Temple's bound with a proved gap for a 16-site piece of the square lattice in the Hubbard model

The sites, with one orbital each, lie on a square grid:

 1   2   3   4   5
         6   7   8
         9  10  11  12
        13  14  15  16

The 22 nearest-neighbour bonds are 1–2–3–4–5, 6–7–8, 9–10–11–12, 13–14–15–16, 3–6, 4–7, 5–8, 6–9, 7–10, 8–11, 9–13, 10–14, 11–15 and 12–16. The Hamiltonian is H = −t Σ hᵢⱼ + U Σ nᵢ↑nᵢ↓, where hᵢⱼ = Σσ (c†ᵢσ cⱼσ + h.c.) hops along a bond. Here t = 1 and U = 3, so energies are in units of t.

With five electrons and total spin 3/2, this finite lattice model has 24,752 multiplets, with energies E₀ ≤ E₁ ≤ …. We bound E₀ from both sides, using only products of the Hamiltonian with vectors.

Bounds are rounded outwards: lower ones (including Temple's ρ) down, and upper ones (the mean energies) up. Differences and percentages come from the printed numbers.

Temple's inequality says that a state with mean energy m and variance σ² gives E₀ ≥ m − σ²/(ρ − m), provided that m < ρ ≤ E₁. It follows from ⟨(H − E₀)(H − ρ)⟩ ≥ 0. A Ritz value for E₁ is an upper bound, so it can't serve as ρ. But the repulsion is positive, so no level Eⱼ falls as U grows, and at U = 0 all are known. The one-electron levels are ±3.1160, ±2.2736, ±1.8280, ±1.4774, ±0.9001, ±0.7906, ±0.4023 and 0 (twice). Listing their occupations from the lowest up, the free quartets begin:

level | occupations | energy
E₀ | 2111 | −11.8110
E₁ | 21101 | −11.2337
E₂ | 211001 | −11.1242
E₃ | 1211 | −10.9686
E₄ | 21011 | −10.8831
E₅ | 210101 | −10.7736

The free E₁ gives ρ = −11.234, but at U = 3 the best trial state has m = −11.262311, which leaves little room. So start from E₃ ≥ −10.969 and raise U in steps, with the start and the steps planned from the numerical low spectrum up to the final U. Eⱼ ≥ x means that at most j levels lie below x, so finding i of them in a window under x leaves at most j − i below the window, there and at all larger U. Residuals verify each value to 10⁻⁴ (0.3 s in all, without the planning).

U | known | eigenvalues found below that | conclusion
0.55 | E₃ ≥ −10.969 | −10.9806 | E₂ ≥ −10.981
1 | E₂ ≥ −10.981 | −10.9926 | E₁ ≥ −10.993

So ρ = −10.993 is valid at U = 3, whereas such a chain from E₂ is estimated to end near −11.13. The trial states are Lanczos vectors grown from the free ground quartet, which has Σ⟨nᵢ↑nᵢ↓⟩ = 0.0001 + 0.0015 + 0.0125 + 0.0133 + 0.0056 + 0.0159 + 0.0426 + 0.0252 + 0.0217 + 0.0436 + 0.0359 + 0.0047 + 0.0061 + 0.0155 + 0.0149 + 0.0035 = 0.2626, and so m ≈ −11.8110 + 3×0.2626. The tridiagonal matrix begins with −11.02, −2.68, −3.81, −3.72, −3.56 on its diagonal and 1.32, 2.65, 3.21, 3.55 beside it. Lehmann's bound is Temple's for the vector of the same Krylov space that makes it highest. Widths are shares of the 0.239 that m gains in all.

Lanczos steps | m ≥ E₀ | σ² | ρ − m | Temple | width | Lehmann | width
0 | −11.0234 | 1.742 | 0.0304 | −68.4 | 24007% | −68.4 | 24007%
1 | −11.227 | 0.163 | 0.234 | −11.93 | 294% | −11.87 | 269%
2 | −11.251 | 0.0378 | 0.258 | −11.40 | 62% | −11.37 | 50%
3 | −11.258 | 0.0131 | 0.265 | −11.308 | 21% | −11.293 | 15%
4 | −11.2604 | 0.00502 | 0.2674 | −11.280 | 8.2% | −11.273 | 5.3%
6 | −11.26178 | 0.001324 | 0.26878 | −11.2668 | 2.1% | −11.2642 | 1.0%
8 | −11.26216 | 0.000527 | 0.26916 | −11.2642 | 0.85% | −11.26291 | 0.31%
10 | −11.262276 | 0.000139 | 0.269276 | −11.26280 | 0.22% | −11.26250 | 0.094%
12 | −11.262305 | 0.000033 | 0.269305 | −11.26243 | 0.052% | −11.262361 | 0.023%
15 | −11.262311 | 0.0000026 | 0.269311 | −11.262321 | 0.0042% | −11.262316 | 0.0021%

Taking E₀ ≈ −11.262311, after two steps the upper bound is off by 0.011 and Temple's by 0.14. The inequality allows the admixed states to sit at ρ, 0.269 above E₀, while their typical excitation energy σ²/(m − E₀) is 0.0378/0.011 ≈ 3.4. The numerical E₁ ≈ −10.668 in place of ρ would narrow Temple's last bracket by a factor of 2.21. Temple's last bound is −11.262321, and Lehmann's best gives −11.262316 ≤ E₀ ≤ −11.262311. This quartet is nondegenerate, with the next at least 0.269311 higher.